Replacing the long-range repulsion in a C₁₂H₁₂ non-Kekulé diradical with one hexagon by a short-range lower bound

The molecule is C₁₂H₁₂, with the SMILES [CH2]C1=CC(=CC=C)C(=C)C([CH2])=C1. Its 12 carbons, numbered in that order, have one π orbital each, and the 12 bonds are 1–2–…–7, 8–9, 10–11, 2–12, 4–8, 8–10 and 10–12. The Hamiltonian is H = −t Σ hᵢⱼ + U Σ nᵢ↑nᵢ↓ + Σ Vᵢⱼ(nᵢ − 1)(nⱼ − 1), where hᵢⱼ = Σσ (c†ᵢσ cⱼσ + h.c.) hops along a bond. Here t = 2.4 eV and U = 11.26 eV. The geometry is idealized as flat, with bonds of 1.4 Å, regular rings, radial bonds from the rings and 120° angles in the chains; 8–4–5–6 and 4–5–6–7 are trans. The last sum has each pair of atoms once. At r Å apart, Vᵢⱼ is Ohno's form U/√(1 + (Ur/14.4)²) rounded to 0.01 eV, which at the shortest distances gives 7.59 eV at 1.40 Å, 5.25 eV at 2.425 Å and 4.68 eV at 2.80 Å.

E₀ is the lowest energy of this finite Pariser–Parr–Pople model with 12 π electrons. How much of the repulsion can a short-range model keep, while staying below it as an operator?

Bounds are rounded outwards (lower ones down, upper ones up), and the uniform repulsion W is rounded down. Errors come from the printed numbers.

Up to one-body terms the repulsion is ½Σᵢⱼ Vᵢⱼnᵢnⱼ, with Vᵢᵢ = U. Some of its rows are:
atom 1: 11.26, 7.59, 5.25, 3.67, 2.87, 2.77, 2.20, 3.28, 2.51, 3.67, 2.87, 5.25
atom 2: 7.59, 11.26, 7.59, 5.25, 3.67, 3.28, 2.51, 4.68, 3.28, 5.25, 3.67, 7.59
atom 3: 5.25, 7.59, 11.26, 7.59, 5.25, 4.68, 3.28, 5.25, 3.67, 4.68, 3.28, 5.25
atom 4: 3.67, 5.25, 7.59, 11.26, 7.59, 5.25, 3.67, 7.59, 5.25, 5.25, 3.67, 4.68
atom 5: 2.87, 3.67, 5.25, 7.59, 11.26, 7.59, 5.25, 5.25, 4.68, 3.67, 2.87, 3.28
atom 6: 2.77, 3.28, 4.68, 5.25, 7.59, 11.26, 7.59, 3.67, 3.28, 2.87, 2.31, 2.77

Put xᵢ = nᵢ − 1, so that Σxᵢ = 0; all eigenvalues below are on such neutral vectors. If V − W is positive semidefinite on them, dropping ½x·(V − W)x can only lower the energy. This is Onsager's argument, and it leaves the repulsion W and a one-body potential. The simpler model's ground state, tried in the full H, also gives an upper bound. A uniform on-site W can be as large as V's least eigenvalue, 1.627 eV, whose charge pattern is (0.06, −0.31, 0.32, −0.47, 0.22, −0.11, 0.02, 0.49, −0.18, −0.40, 0.11, 0.27). With W = 1.62 eV, the dropped term's mean in H's numerical ground state is spread over V's eigenvectors as follows.

eigenvalue v | ⟨x²⟩ along it | ½(v − 1.62)⟨x²⟩
1.627 | 0.6943 | 0.002
2.277 | 0.6008 | 0.197
2.334 | 0.5672 | 0.202
3.040 | 0.5399 | 0.383
3.992 | 0.4653 | 0.552
4.849 | 0.3261 | 0.526
5.387 | 0.2982 | 0.562
7.017 | 0.2056 | 0.555
10.204 | 0.1417 | 0.608
14.453 | 0.0948 | 0.608
18.434 | 0.0496 | 0.417

A small semidefinite program then chooses, for each of three ranges, a W that is positive semidefinite on neutral vectors and makes that mean nearly least, and V − W ⪰ 0 is checked exactly after rounding. The longest-ranged W is not shown. The table has each entry where some W isn't 0.

atom or pair | V | W on-site | W up to one bond
1 | 11.26 | 5.27 | 4.53
2 | 11.26 | 0.62 | 3.71
3 | 11.26 | 3.19 | 4.60
4 | 11.26 | 0.20 | 3.83
5 | 11.26 | 3.24 | 3.77
6 | 11.26 | 0.67 | 4.13
7 | 11.26 | 5.74 | 7.11
8 | 11.26 | 1.60 | 3.75
9 | 11.26 | 2.93 | 4.50
10 | 11.26 | 0.13 | 3.86
11 | 11.26 | 5.39 | 5.61
12 | 11.26 | 3.53 | 4.14
1–2 | 7.59 | 0 | 1.00
2–3 | 7.59 | 0 | 1.32
2–12 | 7.59 | 0 | 1.22
3–4 | 7.59 | 0 | 1.24
4–5 | 7.59 | 0 | 1.21
4–8 | 7.59 | 0 | 1.00
5–6 | 7.59 | 0 | 0.67
6–7 | 7.59 | 0 | 2.23
8–9 | 7.59 | 0 | 1.03
8–10 | 7.59 | 0 | 1.18
10–11 | 7.59 | 0 | 1.46
10–12 | 7.59 | 0 | 1.05

Each interacting model's energy is certified by Barta's inequality in Lieb's cone of spin-reflection-positive states, in about 5.5 s. The best determinant found, with Sᶻ = 1, gives −23.054 eV, which is 1.301 eV above the last row's upper bound. Errors are measured from that bound, as shares of this correlation energy.

W | largest eigenvalue of V − W | dropped term's mean in H's state | Σ⟨nᵢ↑nᵢ↓⟩ in the simpler model | E₀ ≥ | E₀ ≤ | lower bound's error
none (Hartree) | 18.43 | 7.841 | degenerate | −34.242 | – | 760%
uniform on-site | 16.81 | 4.612 | 2.50 | −29.924 | −23.066 | 428%
on-site | 15.81 | 3.139 | 2.25 | −28.049 | −23.622 | 284%
up to one bond | 11.63 | 1.515 | 2.14 | −26.036 | −24.147 | 129%
up to two bonds | 6.95 | 0.838 | 2.07 | −25.250 | −24.290 | 69%
all of V | 0.00 | 0.000 | 1.99 | −24.356 | −24.355 | –

Cutting V off in the fluctuations x, while keeping the one-body potential, isn't safe. Taking U alone or U and the bonds' Vᵢⱼ as W leaves least eigenvalues of −9.63 and −11.16 eV in V − W, and gives energies of about −14.154 and −29.658 eV, the first of which is above E₀.